Testing eleven moments of five fermion modes

The c are fermion operators, and n = c†c. Does any state have these means?
  (a) ⟨n₁⟩ = 0.8, ⟨n₂⟩ = 0.68, ⟨n₄⟩ = 0.22, ⟨n₅⟩ = 0.9, ⟨n₁n₂⟩ = 0.1, ⟨n₂n₅⟩ = 0.06, ⟨n₃n₅⟩ = 0.6, ⟨n₄c†₁c₂⟩ = −0.28, ⟨n₄c†₂c₅⟩ = −0.18, ⟨n₄c†₃c₅⟩ = 0.22, ⟨c†₁c†₃c₅c₂⟩ = −0.12
  (b) ⟨n₁⟩ = 0.92, ⟨n₂⟩ = 0.44, ⟨n₄⟩ = 0.3, ⟨n₅⟩ = 0.38, ⟨n₁n₂⟩ = 0.36, ⟨n₂n₅⟩ = 0.02, ⟨n₃n₅⟩ = 0.3, ⟨n₄c†₁c₂⟩ = 0.3, ⟨n₄c†₂c₅⟩ = 0.2, ⟨n₄c†₃c₅⟩ = −0.1, ⟨c†₁c†₃c₅c₂⟩ = 0
  (c) ⟨n₁⟩ = 0.6, ⟨n₂⟩ = 0.2, ⟨n₄⟩ = 0.4, ⟨n₅⟩ = 0.6, ⟨n₁n₂⟩ = 0, ⟨n₂n₅⟩ = 0, ⟨n₃n₅⟩ = 0.1, ⟨n₄c†₁c₂⟩ = −0.3, ⟨n₄c†₂c₅⟩ = 0.2, ⟨n₄c†₃c₅⟩ = 0.1, ⟨c†₁c†₃c₅c₂⟩ = 0.2
  (d) ⟨n₁⟩ = 0.22, ⟨n₂⟩ = 0.64, ⟨n₄⟩ = 0.66, ⟨n₅⟩ = 0.6, ⟨n₁n₂⟩ = 0.02, ⟨n₂n₅⟩ = 0.48, ⟨n₃n₅⟩ = 0.02, ⟨n₄c†₁c₂⟩ = −0.2, ⟨n₄c†₂c₅⟩ = −0.32, ⟨n₄c†₃c₅⟩ = 0.08, ⟨c†₁c†₃c₅c₂⟩ = −0.16

(a) For A = x₁·c†₂c₁ + x₂·c†₃c₅ + x₃·n₄ + x₄·c†₅c₂ with real x, every state has ⟨A†A⟩ = xᵀMx ≥ 0 (the G condition). Here Mᵢⱼ is the real part of ⟨Oᵢ†Oⱼ⟩, for the operators O in A. The given means are real, so the adjoint of each operator has the same mean:
  M₁₁ = ⟨n₁⟩ − ⟨n₁n₂⟩; M₁₂ = ⟨c†₁c†₃c₅c₂⟩; M₁₃ = ⟨n₄c†₁c₂⟩; M₁₄ = 0
  M₂₂ = ⟨n₅⟩ − ⟨n₃n₅⟩; M₂₃ = ⟨n₄c†₃c₅⟩; M₂₄ = 0
  M₃₃ = ⟨n₄⟩; M₃₄ = ⟨n₄c†₂c₅⟩
  M₄₄ = ⟨n₂⟩ − ⟨n₂n₅⟩
With the given numbers, M = [[0.7, −0.12, −0.28, 0], [−0.12, 0.3, 0.22, 0], [−0.28, 0.22, 0.22, −0.18], [0, 0, −0.18, 0.62]]. No principal 2 × 2 minor is negative. Completing squares,
  50xᵀMx = (1/31)(−9x₃ + 31x₄)² + (1/15)(−6x₁ + 15x₂ + 11x₃)² + (1/69285)(−4464x₁ + 149x₃)² − (37997/149)x₁².

The squared forms are independent, so a negative coefficient makes xᵀMx negative for some x, and no state has these means. For example, A = 3n₄ + c†₂c₁ − 2c†₃c₅ + c†₅c₂ demands ⟨n₁⟩ + ⟨n₂⟩ + 9⟨n₄⟩ + 4⟨n₅⟩ − ⟨n₁n₂⟩ − ⟨n₂n₅⟩ − 4⟨n₃n₅⟩ + 6⟨n₄c†₁c₂⟩ + 6⟨n₄c†₂c₅⟩ − 12⟨n₄c†₃c₅⟩ − 4⟨c†₁c†₃c₅c₂⟩ ≥ 0, but 0.8 + 0.68 + 9·0.22 + 4·0.9 − 0.1 − 0.06 − 4·0.6 + 6·(−0.28) + 6·(−0.18) − 12·0.22 − 4·(−0.12) = −0.42.

(b) With the given numbers, M = [[0.56, 0, 0.3, 0], [0, 0.08, −0.1, 0], [0.3, −0.1, 0.3, 0.2], [0, 0, 0.2, 0.42]]. Completing squares,
  50xᵀMx = (1/4)(4x₂ − 5x₃)² + (1/21)(10x₃ + 21x₄)² + (1/28)(28x₁ + 15x₃)² − (85/21)x₃².

No state has these means: A = −2n₄ + c†₂c₁ − c†₃c₅ + c†₅c₂ demands ⟨n₁⟩ + ⟨n₂⟩ + 4⟨n₄⟩ + ⟨n₅⟩ − ⟨n₁n₂⟩ − ⟨n₂n₅⟩ − ⟨n₃n₅⟩ − 4⟨n₄c†₁c₂⟩ − 4⟨n₄c†₂c₅⟩ + 4⟨n₄c†₃c₅⟩ − 2⟨c†₁c†₃c₅c₂⟩ ≥ 0, but 0.92 + 0.44 + 4·0.3 + 0.38 − 0.36 − 0.02 − 0.3 − 4·0.3 − 4·0.2 + 4·(−0.1) = −0.14.

(c) With the given numbers, M = [[0.6, 0.2, −0.3, 0], [0.2, 0.5, 0.1, 0], [−0.3, 0.1, 0.4, 0.2], [0, 0, 0.2, 0.2]]. Completing squares,
  10xᵀMx = 2(x₃ + x₄)² + (1/2)(−3x₁ + x₂ + 2x₃)² + (1/6)(3x₁ + 7x₂)² − (11/3)x₂².

No state has these means: A = 2n₄ + c†₂c₁ − c†₃c₅ − 2c†₅c₂ demands ⟨n₁⟩ + 4⟨n₂⟩ + 4⟨n₄⟩ + ⟨n₅⟩ − ⟨n₁n₂⟩ − 4⟨n₂n₅⟩ − ⟨n₃n₅⟩ + 4⟨n₄c†₁c₂⟩ − 8⟨n₄c†₂c₅⟩ − 4⟨n₄c†₃c₅⟩ − 2⟨c†₁c†₃c₅c₂⟩ ≥ 0, but 0.6 + 4·0.2 + 4·0.4 + 0.6 − 0.1 + 4·(−0.3) − 8·0.2 − 4·0.1 − 2·0.2 = −0.1.

(d) With the given numbers, M = [[0.2, −0.16, −0.2, 0], [−0.16, 0.58, 0.08, 0], [−0.2, 0.08, 0.66, −0.32], [0, 0, −0.32, 0.16]]. Completing squares,
  50xᵀMx = 8(−2x₃ + x₄)² + (−10x₁ + 4x₂ + x₃)² + (1/13)(32x₁ + 13x₂)² − (2194/13)x₁².

No state has these means: A = n₄ + c†₂c₁ + c†₅c₂ demands ⟨n₁⟩ + ⟨n₂⟩ + ⟨n₄⟩ − ⟨n₁n₂⟩ − ⟨n₂n₅⟩ + 2⟨n₄c†₁c₂⟩ + 2⟨n₄c†₂c₅⟩ ≥ 0, but 0.22 + 0.64 + 0.66 − 0.02 − 0.48 + 2·(−0.2) + 2·(−0.32) = −0.02.